A dilute three-dimensional Bose gas with four repulsive steps

Spinless bosons fill space, with ħ = mass = 1 and a pair potential v(r) that is 36 up to r = 0.2, 9 up to r = 0.4, 4 up to r = 0.9, 0.25 up to r = 1 and 0 beyond. We bound the ground-state energy per particle, e, in the thermodynamic limit, at the densities n = 0.0001, n = 2×10⁻⁷, n = 10⁻⁹ and n = 10⁻¹⁶.

Bounds on e are rounded outwards (lower ones down, upper ones up), and the gaps between them come from the printed numbers. Each k² is rounded down.

Solve ∇²f = vf outwards, with sinh(κr)/r and cosh(κr)/r, κ = √v: κ = 6 gives f′/f = 2.197 at r = 0.2, κ = 3 gives f′/f = 1.349 at r = 0.4, κ = 2 gives f′/f = 1.068 at r = 0.9 and κ = 0.5 gives f′/f = 0.80978 at r = 1. Matching 1 − a/r gives the scattering length a = 0.80978/1.80978 = 0.4474. Energies marked * are in units of the dilute limit, 2πna. The mean field would give e* ≤ 2.623.

Dyson's lemma. If −∇²f + vf = k²f has f > 0 and f′ ≥ 0 up to R, then integrating along rays in the other particles' Voronoi cells gives H ≥ k²X/2, where X counts the particles with a neighbour within R. The others form a packing, so their share is at most √2/(nR³) (Hales), and e ≥ k²(1 − share)/2.

From above, take such an f with f′(b) just above 0, scaled to 1 from b on. Its product over pairs has e = (n/2)∫g(v − ½∇²ln f) (Jackson–Feenberg). The bracket is nonnegative, and as f ≤ 1 the pair distribution obeys g ≤ f²/(1 − h)², with h = n∫(1 − f²). So e ≤ e₂/(1 − h)², where e₂ = (n/2)∫(f′² + vf²).

Quantity | n = 0.0001 | n = 2×10⁻⁷ | n = 10⁻⁹ | n = 10⁻¹⁶
na³ | 8.96×10⁻⁶ | 1.79×10⁻⁸ | 8.96×10⁻¹¹ | 8.96×10⁻¹⁸
R | 30 | 230 | 1300 | 320000
k² | 0.000051 | 1.1×10⁻⁷ | 6.11×10⁻¹⁰ | 4.09×10⁻¹⁷
packed share | 0.524 | 0.581 | 0.6437 | 0.432
e* ≥ | 0.0431 | 0.0409 | 0.0387 | 0.0413
b | 10 | 80 | 500 | 100000
h | 0.0115 | 0.00145 | 0.000282 | 1.13×10⁻⁶
e₂* | 1.0562 | 1.0067 | 1.0011 | 1.0000
e* ≤ | 1.0810 | 1.0097 | 1.0017 | 1.0001

Cells (Lieb–Yngvason). In Neumann cells of side ℓ, keep a share η of the kinetic energy, with gap Δ = ηπ²/(2ℓ²), and turn the rest into UX, with U = (1 − η)k²/2. In the constant state |0⟩ of p particles, let q be the chance that a pair is within R, and q₀ ≤ 1 its value without walls. Then ⟨X⟩ ≥ x = p(q/q₀)(1 − (1 − q₀)^(p−1)), and counting pairs gives ⟨X²⟩/⟨X⟩ ≤ w = min(p, p(p − 1)q[2 + (p − 2)(4q₀ + (p − 3)q)]/x). Since X ≥ X|0⟩⟨0|X/⟨X⟩, the cell's energy Eₚ is at least the smaller root of E² − (Δ + Uw)E + ΔUx, and E₁ = 0. If Eₚ ≥ μp − c up to a p at which Eₚ ≥ μp, superadditivity extends that to all p, and e ≥ μ − c/(nℓ³). The tables show a few p, and their x, w and Eₚ* use unrounded inputs.

n = 0.0001: ℓ = 28, R = 12, k² = 0.000831 and η = 0.29 give Δ* = 6.49, U* = 1.05 and q = 0.1929. Take μ* = 0.3162.
p | 2 | 4 | 6
x | 0.3857 | 1.635 | 3.035
w | 2.000 | 4.000 | 6.000
Eₚ* | 0.3176 | 1.170 | 1.898
Eₚ* − μ*p | −0.3148 | −0.0948 | 0.0008
The worst of all p ≤ 6 is p = 1, so e* ≥ 0.3162 − 0.3162/2.1952, which certifies 0.172.

n = 2×10⁻⁷: ℓ = 270, R = 69, k² = 0.00000413 and η = 0.24 give Δ* = 28.9, U* = 2.79 and q = 0.05151. Take μ* = 0.6189.
p | 2 | 4 | 11 | 17
x | 0.1030 | 0.5759 | 4.178 | 8.597
w | 2.000 | 2.857 | 11.00 | 17.00
Eₚ* | 0.2427 | 1.306 | 6.326 | 10.54
Eₚ* − μ*p | −0.9951 | −1.1696 | −0.4819 | 0.0187
The worst of all p ≤ 17 is p = 4, so e* ≥ 0.6189 − 1.1696/3.9366, which certifies 0.321.

n = 10⁻⁹: ℓ = 2100, R = 330, k² = 3.74×10⁻⁸ and η = 0.18 give Δ* = 71.7, U* = 5.45 and q = 0.01353. Take μ* = 0.9035.
p | 2 | 4 | 9 | 17 | 25
x | 0.02706 | 0.1598 | 0.9206 | 3.264 | 6.768
w | 2.000 | 2.193 | 3.200 | 6.559 | 12.41
Eₚ* | 0.1283 | 0.7535 | 4.239 | 13.60 | 22.67
Eₚ* − μ*p | −1.6787 | −2.8605 | −3.8925 | −1.7595 | 0.0825
The worst of all p ≤ 25 is p = 9, so e* ≥ 0.9035 − 3.8925/9.261, which certifies 0.483.

n = 10⁻¹⁶: ℓ = 860000, R = 46000, k² = 1.37×10⁻¹⁴ and η = 0.047 give Δ* = 1120, U* = 23.2 and q = 0.0006031. Take μ* = 1.647.
p | 2 | 32 | 64 | 159 | 253
x | 0.001206 | 0.5926 | 2.384 | 14.41 | 35.52
w | 2.000 | 2.627 | 4.529 | 18.05 | 43.84
Eₚ* | 0.02689 | 13.19 | 52.88 | 303.2 | 600.0
Eₚ* − μ*p | −3.26711 | −39.514 | −52.528 | 41.327 | 183.309
The worst of all p ≤ 253 is p = 64, so e* ≥ 1.647 − 52.528/63.6056, which certifies 0.821.

Result | n = 0.0001 | n = 2×10⁻⁷ | n = 10⁻⁹ | n = 10⁻¹⁶
e* ≥, cells reoptimized for Temple's Ux(Δ − Uw)/(Δ − Ux) | 0.151 | 0.286 | 0.462 | 0.819
best gap/upper bound | 84% | 68% | 52% | 18%